An infinite triangular strip of S, with a cell of 4.1 bohr and model ions

The chain runs along x with period a = 4.1 bohr, and each cell holds S at (0, 1.75, 0), (1/2, −1.75, 0), given as (x/a, y, z) with y and z in bohr. The atoms are clamped model ions, with Z = 6, r_c = 0.8 for S. They repel as point charges, and attract an electron by −Z[erf(2r/r_c + 2) + erf(2r/r_c − 2)]/2r. Electrons, N = 12 per cell, move in all of three-dimensional space with kinetic energy p²/2 and repulsion 1/r (atomic units). Bound the ground-state energy per cell, e, in the limit of long periodic supercells. Then do the same for a second geometry (square tube), with N = 24. That chain runs along x with period a = 4.2 bohr, and each cell holds S at ±(0, 2.1, 2.1), ±(0, 2.1, −2.1), given as (x/a, y, z) with y and z in bohr.

Bounds are rounded outwards (lower ones down, upper ones up). Gaps, percentages and bounds on energy differences come from the printed numbers.

From below. Replace the repulsion by erf(r/s)/r with s = 1.3, which is smaller and has a positive Fourier transform. Its energy then lies above its tangent at any reference charge (Onsager). Neutralize each ion by Gaussian clouds ∝ exp(−r²/w²), with the charges 6 (w = 1.7). The electrons become independent, and a cloud of charge q adds q erf(r/√(w² + s²))/r to its ion's potential, which makes it short-ranged:

r | 0.4 | 0.8 | 2 | 4
S | 1.9 | −0.73 | −0.56 | −0.012

The constants per cell are −N/(s√π) = −5.208 for the electrons' self-energy, −14.863 for the clouds', and 1.234 from the leftover repulsions Σqq′ erfc(d/√(w² + w′² + s²))/d between sites at distance d. They come from these pairs, at unrounded d:

pair | d | number per cell | energy
S–S | 4.056 | 2 | 0.636
S–S | 4.100 | 2 | 0.595
S–S | 7.076 | 2 | 0.003
others | – | – | 0.0002

Neumann walls can only lower the levels, so cut space at a centred tube of cross-section 13 × 10. Outside it the potential exceeds −0.0025, so nothing there lies below the Fermi level, −0.00553. Each screened ion's potential is negative from the walls on, so adding its mirror images lowers the potential inside and makes it periodic. Those bands are certified with 2061 cosine and plane waves, where a Schur complement for the others costs 0.0061, and on 26 k-points, where concavity in k costs 0.0052. With both allowances they sum to at least −4.017, and the occupied ones, with all but the farthest waves' part of that complement, are:

band | parity | near k = 0 | sampled range | electrons | energy
1 | even in z | −0.849 | −0.849 to −0.585 | 2 | −1.508
2 | even in z | −0.623 | −0.623 to −0.472 | 2 | −1.110
3 | even in z | −0.290 | −0.400 to −0.222 | 2 | −0.605
4 | even in z | −0.013 | −0.310 to 0.005 | 1.69 | −0.272
5 | odd in z | −0.267 | −0.267 to −0.027 | 2 | −0.354
6 | even in z | 0.037 | −0.114 to 0.048 | 0.92 | −0.066
7 | odd in z | −0.109 | −0.109 to 0.024 | 1.39 | −0.095
The energies total −4.010. Concavity, the farthest waves and rounding take off another 0.007.

From above. Take Bloch orbitals that vanish on the walls (1799 waves, periodic parts frozen around each of 9 k-points). Confining the electric field to the tube can only raise its energy (Thomson), which bounds the electrostatics by an Ewald sum over mirror images, whose cores only repel. The freezing damps exchange at separation r by no more than a factor 1 − (r/20)², and what lies beyond is negative and dropped.

trial state | kinetic | ions and Hartree ≤ | exchange ≤ | e ≤ | time
unpolarized | 7.303 | −22.261 | −3.906 | −18.86 | 2 s

The lower bound depends on the clouds as follows, each with its own s. The sums list the three constants in the order above, and gaps are relative to the trial state's exchange energy.

clouds | s | constants + bands | e ≥ | gap to −18.86, over 3.906 | time
points (w = 0) | 2.1 | −3.224 − 19.344 + 0.213 − 3.556 | −25.92 | 181% | 2 s
6 (w = 1.7) | 1.3 | −5.208 − 14.863 + 1.234 − 4.017 | −22.86 | 102% | 2 s

At fixed clouds, s trades two losses, measured here in the best trial state: the dropped repulsion erfc(r/s)/r, mirror images included, and the energy of the density's fluctuations about its mean.

s | dropped repulsion | fluctuations | constants + bands | e ≥
0.59 | 0.312 | 7.84 | −11.475 − 16.409 + 0.701 − 1.153 | −28.34
0.91 | 0.769 | 4.09 | −7.440 − 15.802 + 0.880 − 1.974 | −24.34
1.3 | 1.63 | 2.24 | −5.208 − 14.863 + 1.234 − 4.017 | −22.86
1.6 | 2.50 | 1.54 | −4.231 − 14.066 + 1.625 − 6.435 | −23.11
2 | 3.91 | 1.01 | −3.385 − 12.989 + 2.317 − 10.221 | −24.28

The walls can also be moved in. The spreads are the electrons' uncertified rms y and z.

tube | potential outside ≥ | e ≥ (Neumann) | spread | e ≤ (Dirichlet) | spread
9 × 6 | −0.20 | −23.64 | some at the floor | −18.12 | 2.01, 1.07
11 × 8 | −0.026 | −22.94 | some at the floor | −18.76 | 2.08, 1.20
13 × 10 | −0.0025 | −22.86 | 2.18, 1.31 | −18.86 | 2.11, 1.25

So −22.86 ≤ e ≤ −18.86, a gap of 0.333 per electron. Per cell it is 102% of the trial exchange energy and 21% of the upper bound's size. Narrowing the tube to 9 × 6 costs 0.78 below and 0.74 above, and there the proved floor outside, which is not sharp, limits the Fermi level. At s = 1.3 the two losses make up 40.8% and 56.0% of the gap, and the band sum's allowances 0.3%, which leaves 2.9% for the rest.

The second chain. With s = 1.4 and the clouds 6 (w = 1.7), the pair terms include 2.247 from 8 S–S at 4.200, 0.154 from 10 S–S at 5.940 and 0.004 from 4 S–S at 7.275. In a tube of 14 × 14, the floor outside is −0.0043 and the bands fill to −0.0423:

band | parity | near k = 0 | sampled range | electrons | energy
1 | even in y, even in z | −0.877 | −0.877 to −0.694 | 2 | −1.604
2 | even in y, odd in z | −0.774 | −0.774 to −0.580 | 2 | −1.391
3 | odd in y, even in z | −0.774 | −0.774 to −0.580 | 2 | −1.391
4 | odd in y, odd in z | −0.663 | −0.663 to −0.449 | 2 | −1.160
5 | even in y, even in z | −0.391 | −0.483 to −0.321 | 2 | −0.770
6 | even in y, odd in z | −0.293 | −0.401 to −0.237 | 2 | −0.587
7 | odd in y, even in z | −0.293 | −0.401 to −0.237 | 2 | −0.587
8 | even in y, even in z | −0.370 | −0.370 to −0.236 | 2 | −0.626
9 | odd in y, odd in z | −0.062 | −0.322 to −0.022 | 1.66 | −0.244
10 | even in y, even in z | 0.038 | −0.262 to 0.041 | 1.38 | −0.285
11 | odd in y, even in z | −0.134 | −0.182 to −0.093 | 2 | −0.273
12 | even in y, odd in z | −0.134 | −0.182 to −0.093 | 2 | −0.273
13 | odd in y, even in z | 0.075 | −0.076 to 0.084 | 0.48 | −0.030
14 | even in y, odd in z | 0.075 | −0.076 to 0.084 | 0.48 | −0.030
The energies total −9.251. Concavity, the farthest waves and rounding take off another 0.014.

trial state | kinetic | ions and Hartree ≤ | exchange ≤ | e ≤ | time
unpolarized | 14.362 | −44.457 | −7.762 | −37.85 | 24 s

clouds | s | constants + bands | e ≥ | gap to −37.85, over 7.762 | time
points (w = 0) | 2.1 | −6.448 − 38.687 + 0.325 − 6.888 | −51.70 | 178% | 5 s
6 (w = 1.7) | 1.4 | −9.672 − 29.202 + 2.405 − 9.265 | −45.74 | 102% | 5 s

s | dropped repulsion | fluctuations | constants + bands | e ≥
0.63 | 0.697 | 14.3 | −21.493 − 32.689 + 1.200 − 2.329 | −55.32
0.98 | 1.75 | 7.29 | −13.817 − 31.293 + 1.594 − 4.273 | −47.79
1.4 | 3.73 | 3.95 | −9.672 − 29.202 + 2.405 − 9.265 | −45.74
1.8 | 6.30 | 2.48 | −7.523 − 27.051 + 3.615 − 16.154 | −47.12
2.1 | 8.63 | 1.84 | −6.448 − 25.451 + 4.850 − 22.157 | −49.21

tube | potential outside ≥ | e ≥ (Neumann) | spread | e ≤ (Dirichlet) | spread
10 × 10 | −0.28 | −47.18 | some at the floor | −36.78 | 2.34, 2.34
12 × 12 | −0.040 | −45.83 | 2.45, 2.45 | −37.69 | 2.41, 2.41
14 × 14 | −0.0043 | −45.74 | 2.44, 2.44 | −37.85 | 2.44, 2.44

So −45.74 ≤ e ≤ −37.85, a gap of 0.329 per electron. Per atom (2 in the first cell and 4 in the second), the second energy minus the first lies between −2.01 and 1.97, though the upper bounds alone differ by −0.03.